Classical Heisenberg spins on the centred rectangular lattice, with J₁, J₂, J₄, J₅ and J₆

The infinite centred rectangular lattice consists of the integer points (x, y) with x + y even, with metric R² = x² + 2y². Each site has a classical unit vector S in three dimensions, and H = Σ J Sᵢ·Sⱼ, counting each pair once, with couplings labelled by symmetry class.

class | R² | example | pairs per site
1 | 3 | (0,0) to (1,1) | 2
2 | 4 | (0,0) to (2,0) | 1
4 | 11 | (0,0) to (3,1) | 2
5 | 12 | (0,0) to (2,2) | 2
6 | 16 | (0,0) to (4,0) | 1

Bound the ground-state energy per site, E₀, for (J₁, J₂, J₄, J₅, J₆) = (6, 4, 1, 2, 1), (5, 3, 2, 2, −1), (12, 8, 4, 4, −3) and (−3, 2, −1, 1, −1).

Decimal bounds are rounded outwards (lower ones down, upper ones up). Gaps come from the printed bounds.

The Luttinger–Tisza method relaxes |S| = 1 on every site to ⟨|S|²⟩ = 1 on average. The energy is then a quadratic form in Fourier modes, so E₀ ≥ min λ(k), where λ is Λ = ½ Σ J e^(ik·r), summed over the separations r. Here k·r = ux + vy.
Λ = 2J₁ cos u cos v + J₂ cos 2u + 2J₄ cos 3u cos v + 2J₅ cos 2u cos 2v + J₆ cos 4u

Symmetric points of the zone give:
k₁ = (0°, 0°): 2J₁ + J₂ + 2J₄ + 2J₅ + J₆
k₂ = (90°, 90°): 2J₅ + J₆ − J₂
k₃ = (0°, 180°): J₂ + 2J₅ + J₆ − 2J₁ − 2J₄

For (6, 4, 1, 2, 1), in terms of each class's mean C = ⟨Sᵢ·Sⱼ⟩, the energy per site is E = 12C₁ + 4C₂ + 2C₄ + 4C₅ + C₆ ≥ −23. A squared sum of the spins a, b, c, … of a cluster is never negative, and averaging it over the cluster's symmetry images constrains these means. Brackets give the classes of its pairs. Elaborate squares can do better than simple ones, but are listed only where they match the best bound from λ.
On the triangle a (0,0), b (2,0), c (1,1) [ac, bc in class 1; ab in 2], L₁ = ⟨|a + b + c|²⟩ = 3 + 4C₁ + 2C₂ ≥ 0.
On the 5-site cluster a (1,−1), b (0,0), c (2,0), d (−1,1), e (3,1) [ab, ac, bd, ce in 1; bc in 2; be, cd in 4; ad, ae in 5; de in 6], ⟨|2a + b + c + d + e|²⟩ = 8 + 12C₁ + 2C₂ + 4C₄ + 8C₅ + 2C₆, so L₂ = 4 + 6C₁ + C₂ + 2C₄ + 4C₅ + C₆ ≥ 0. So E + 17/2 = (3/2)L₁ + L₂ ≥ 0.
In floating point, λ = 23, 1, −5 at the symmetric points. A numerical search suggests the line k = (q, 0). Along it, with t = cos q, λ = 8t⁴ + 8t³ + 8t² + 6t − 7, which is least at t = −1/2. The least found is −17/2, at k = (120°, 0°).
Coplanar spins at azimuth k·r on the site at r, with k = (120°, 0°), all at polar angle 90° (as whenever none is given), have C = (−1/2, −1/2, 1, −1/2, −1/2) and E = −17/2. So E₀ = −17/2. Relative to the size of the upper bound, the gaps were 171% (bonds) and 0 (squares). The lower bound used only ⟨|S|²⟩ = 1, so it holds for every mode. The uniform mode has eigenvalue 23, so at magnetization M, E ≥ −17/2 + (63/2)M², and a field h ≥ 63, which adds −hM, saturates the spins.

For (5, 3, 2, 2, −1), E = 10C₁ + 3C₂ + 4C₄ + 4C₅ − C₆ ≥ −22.
On (0,0), (1,1), (2,2) [ab, bc in 1; ac in 5], L₃ = ⟨|a + b + c|²⟩ = 3 + 4C₁ + 2C₅ ≥ 0.
On a (−1,−1), b (0,0), c (2,0), d (1,1) [ab, bd, cd in 1; bc in 2; ac in 4; ad in 5], ⟨|a + b + c + d|²⟩ = 4 + 6C₁ + 2C₂ + 2C₄ + 2C₅, so L₄ = 2 + 3C₁ + C₂ + C₄ + C₅ ≥ 0.
On a (−2,0), b (2,0), c (1,1), d (0,2) [bc, cd in 1; ac in 4; ad, bd in 5; ab in 6], L₅ = ⟨|2a − b + c + d|²⟩ = 7 + 4C₄ + 2C₅ − 4C₆ ≥ 0. So E + 17/2 = (1/4)L₃ + 3L₄ + (1/4)L₅ ≥ 0.
Here λ = 20, 0, −8 at the symmetric points. A numerical search suggests the line k = (0, q). Along it, with t = cos q, λ = 8t² + 14t − 2, which is least at t = −7/8, where it is −65/8. The least found is −65/8, at k = (0°, 151°). A grid of N steps along each reciprocal period misses at most B(2π/N)²/8, where B sums bounds on Λ's second derivatives in those phases. With B = 60, the grids N = 8, 64, 8192 (refined only where needed, in interval arithmetic) have the least λ = −8, −8.1246, −65/8, and so prove E₀ ≥ −12.7, −8.197, −8.1251.
Coplanar spins with k = (0°, 151°) have C = (−0.8746197, 1, −0.8746197, 0.5299193, 1) and E ≤ −8.1249. So −8.1251 ≤ E₀ ≤ −8.1249. The gaps were 171% (bonds), 4.6% (squares) and 0.0025% (Luttinger–Tisza, all from the grid and rounding).

For (12, 8, 4, 4, −3), E = 24C₁ + 8C₂ + 8C₄ + 8C₅ − 3C₆ ≥ −51. Better, E + 19 = 8L₄ + 3(1 − C₆) ≥ 0.
Here λ = 45, −3, −19 at the symmetric points. The least found is −19, at k₃.
Coplanar spins with k = (90°, 0°) have C = (0, −1, 0, −1, 1) and E = −19. So E₀ = −19. The gaps were 168% (bonds) and 0 (squares).

For (−3, 2, −1, 1, −1), E = −6C₁ + 2C₂ − 2C₄ + 2C₅ − C₆ ≥ −13.
On the sites of L₄, ⟨|b + c − a − d|²⟩ = 4 − 6C₁ + 2C₂ − 2C₄ + 2C₅, so L₆ = 2 − 3C₁ + C₂ − C₄ + C₅ ≥ 0. So E + 5 = 2L₆ + (1 − C₆) ≥ 0.
Here λ = −5, −1, 11 at the symmetric points. The least found is −5, at k₁.
Collinear spins with k = (0°, 0°) have C = (1, 1, 1, 1, 1) and E = −5. So E₀ = −5. The gaps were 160% (bonds) and 0 (squares).